Free energy of the Ising model with three-spin terms on the triangle-centred kagome lattice

The infinite triangle-centred kagome lattice has sites A to E in each cell (x,y). The bonds are A–B, A–C(−1,0), A–E(0,−1), B–C, B–C(−1,0), B–D, B–E, B–E(0,−1), C–D, C–E, C–E(1,−1), D–E and their translates, where a bare letter means cell 0. Each site has a spin + or −, and δᵢⱼ is 1 for equal spins and 0 otherwise. Likewise uᵢ = 1 marks a + spin, and tᵢⱼₖ = 1 three spins whose product is +. The Boltzmann weight has a factor (3/2)^δᵢⱼ for each bond and 3^(tᵢⱼₖ) for each triangle of bonds. Z sums these weights on a box of N sites with free boundaries. Bound p = lim (ln Z)/N, which is −βf per site.

Bounds are rounded outwards (lower ones down, upper ones up), and the gaps between them come from the printed numbers.

Give the states +, − independent probabilities (69/70, 1/70) on A and D; (1, 0) on B, C and E. By Gibbs–Bogoliubov, p is at least any state's entropy plus its mean log weight, here 0.02995 + (417/175) ln(3/2) + (277/175) ln 3, so p ≥ 2.7350.

Order the sites by y, then x, then letter, and write the weight as a product of one factor W per site, which depends on that site and on a few earlier ones, its shield. Summing over the last site turns its W into a number R(shield), and so on backwards, so each site multiplies Z by between min R and max R. Moving a positive factor from some sites in one W to their translates in another leaves p unchanged, and can make R more even. Each site is numbered 0, and its shield 1, 2, … is the first k of its list, but always includes those before the semicolon, with which it interacts.
A: C(−1,0), E(0,−1); E(1,−1), E(−1,0), E(2,−1), E(−2,0), E(3,−1), E(−3,0), E(4,−1)
B: A, C(−1,0), E(0,−1); E(1,−1), E(−1,0), E(2,−1), E(−2,0), E(3,−1), E(−3,0)
C: B, E(1,−1); E(2,−1), E(−1,0), E(3,−1), E(−2,0), E(4,−1), E(−3,0), E(5,−1)
D: C, B; E(−1,0), E(2,−1), E(−2,0), E(1,−1), E(3,−1), E(−3,0), E(4,−1)
E: D, C, B; E(−1,0), E(2,−1), E(−2,0), E(1,−1), E(3,−1), E(−3,0)

With nothing moved, only the sites that interact with site 0 matter.
A: W = (3/2)^(δ₀₁ + δ₀₂) · 3^(t₀₁₂), so R(++) = 27/4 + 1 = 31/4, R(+−) = R(−+) = 3/2 + 9/2 = 6, R(−−) = 3 + 9/4 = 21/4.
B: W = (3/2)^(δ₀₁ + δ₀₂ + δ₀₃) · 3^(t₀₁₂ + t₀₁₃ + t₀₂₃), so R(+++) = 729/8 + 1 = 737/8, R(++−) = R(+−+) = R(−++) = 27/4 + 27/2 = 81/4, R(+−−) = R(−+−) = R(−−+) = 9/2 + 81/4 = 99/4, R(−−−) = 27 + 27/8 = 243/8.
C: W = (3/2)^(δ₀₁ + δ₀₂), so R(++) = R(−−) = 9/4 + 1 = 13/4, R(+−) = R(−+) = 2×3/2 = 3.
D: W = (3/2)^(δ₀₁ + δ₀₂) · 3^(t₀₁₂), so R(++) = 27/4 + 1 = 31/4, R(+−) = R(−+) = 3/2 + 9/2 = 6, R(−−) = 3 + 9/4 = 21/4.
E: W = (3/2)^(δ₀₁ + δ₀₂ + δ₀₃) · 3^(t₀₁₂ + t₀₁₃ + t₀₂₃), so R(+++) = 729/8 + 1 = 737/8, R(++−) = R(+−+) = R(−++) = 27/4 + 27/2 = 81/4, R(+−−) = R(−+−) = R(−−+) = 9/2 + 81/4 = 99/4, R(−−−) = 27 + 27/8 = 243/8.
Hence 21/4 × 81/4 × 3 × 21/4 × 81/4 ≤ e^(5p) ≤ 31/4 × 737/8 × 13/4 × 31/4 × 737/8, and 2.086 ≤ p ≤ 2.865.

At k = 2, move factors from 1,2 of B to 0,1 of A; 1,3 of B to 0,2 of A; 1,2 of D to 0,1 of C; 1,2 of E to 0,1 of D; 1,3 of E to 0,2 of D; 2 of D to 0 of B and 1 of D to 0 of C.
A: W = (3/2)^(δ₀₁ + δ₀₂) · 3^(t₀₁₂) · 2^(δ₀₁ + δ₀₂), so R(++) = 27 + 1 = 28, R(+−) = R(−+) = R(−−) = 3 + 9 = 12.
B: W = (3/2)^(u₀ + δ₀₁ + δ₀₂ + δ₀₃) · 3^(t₀₁₂ + t₀₁₃ + t₀₂₃) · (1/2)^(δ₁₂ + δ₁₃), so R(+++) = 2187/64 + 1/4 = 2203/64, R(++−) = R(+−+) = 81/16 + 27/4 = 189/16, R(+−−) = 27/4 + 81/4 = 27, R(−++) = 81/8 + 27/2 = 189/8, R(−+−) = R(−−+) = 27/8 + 81/8 = 27/2, R(−−−) = 81/8 + 27/32 = 351/32.
C: W = (3/2)^(u₀ + δ₀₁ + δ₀₂) · (4/3)^δ₀₁, so R(++) = 9/2 + 1 = 11/2, R(+−) = R(−−) = 3 + 3/2 = 9/2, R(−+) = 9/4 + 2 = 17/4.
D: W = (3/2)^(−u₁ − u₂ + 2δ₀₁ + 2δ₀₂) · 3^(t₀₁₂) · (3/4)^δ₁₂, so R(++) = 81/16 + 1/3 = 259/48, R(+−) = R(−+) = 3/2 + 9/2 = 6, R(−−) = 9/4 + 243/64 = 387/64.
E: W = (3/2)^(δ₀₁ + δ₀₂ + δ₀₃ − δ₁₂ − δ₁₃) · 3^(t₀₁₂ + t₀₁₃ + t₀₂₃), so R(+++) = 81/2 + 4/9 = 737/18, R(++−) = R(+−+) = R(−−−) = 9/2 + 9 = 27/2, R(+−−) = 9/2 + 81/4 = 99/4, R(−++) = 27/4 + 27/2 = 81/4, R(−+−) = R(−−+) = 3 + 27/2 = 33/2.
Hence 12 × 351/32 × 17/4 × 259/48 × 27/2 ≤ e^(5p) ≤ 28 × 2203/64 × 11/2 × 387/64 × 737/18, and 2.123 ≤ p ≤ 2.818.

Next, arbitrary moved factors are optimized for each side separately, the lower one by a local search. The upper bound is then the Markov entropy decomposition, which replaces the entropy per site by that of a site given its shield. Gaps are relative to Δ = p − 2.0586, the gain over uniformly random states, which is 0.677 at the midpoint of the best bounds.
k | shield states | p ≥ | p ≤ | gap/Δ | time
2 | 28 | 2.7360 | 2.7377 | 0.25% | 0.3 s
3 | 40 | 2.7360 | 2.7377 | 0.25% | 0.2 s
4 | 80 | 2.736096 | 2.736179 | 0.012% | 0.4 s
5 | 160 | 2.736096 | 2.736146 | 0.0074% | 0.5 s
6 | 320 | 2.7360973 | 2.7361043 | 0.0010% | 0.7 s
7 | 640 | 2.7360973 | 2.7360988 | 0.00022% | 1 s
8 | 1,280 | 2.73609732 | 2.73609799 | 9.9×10⁻⁵% | 8 s
9 | 2,560 | 2.73609732 | 2.73609792 | 8.9×10⁻⁵% | 32 s

At k = 6, the upper bound is 2.865 with nothing moved, 2.7662 with one-site factors, 2.736300 with pairs, 2.7361054 with triples and 2.7361043 with four-site factors, as with all factors.

The local distribution that attains the k = 9 upper bound has, uncertified, ⟨δᵢⱼ⟩ = 0.992 and ⟨tᵢⱼₖ⟩ = 0.989, against 0.993 and 0.989 in the product state. With the weight 3^(tᵢⱼₖ) changed to w^(tᵢⱼₖ), the bounds on p are these.
w | product state ≥ | k = 6 ≥ | k = 6 ≤
3/2 | 1.662 | 1.68551 | 1.68583
2 | 2.097 | 2.103343 | 2.103425
5/2 | 2.446 | 2.448778 | 2.448808
3 | 2.735 | 2.7360973 | 2.7361043
4 | 3.192 | 3.1932411 | 3.1932431
5 | 3.549 | 3.549197 | 3.549238
8 | 4.300 | 4.300407 | 4.300463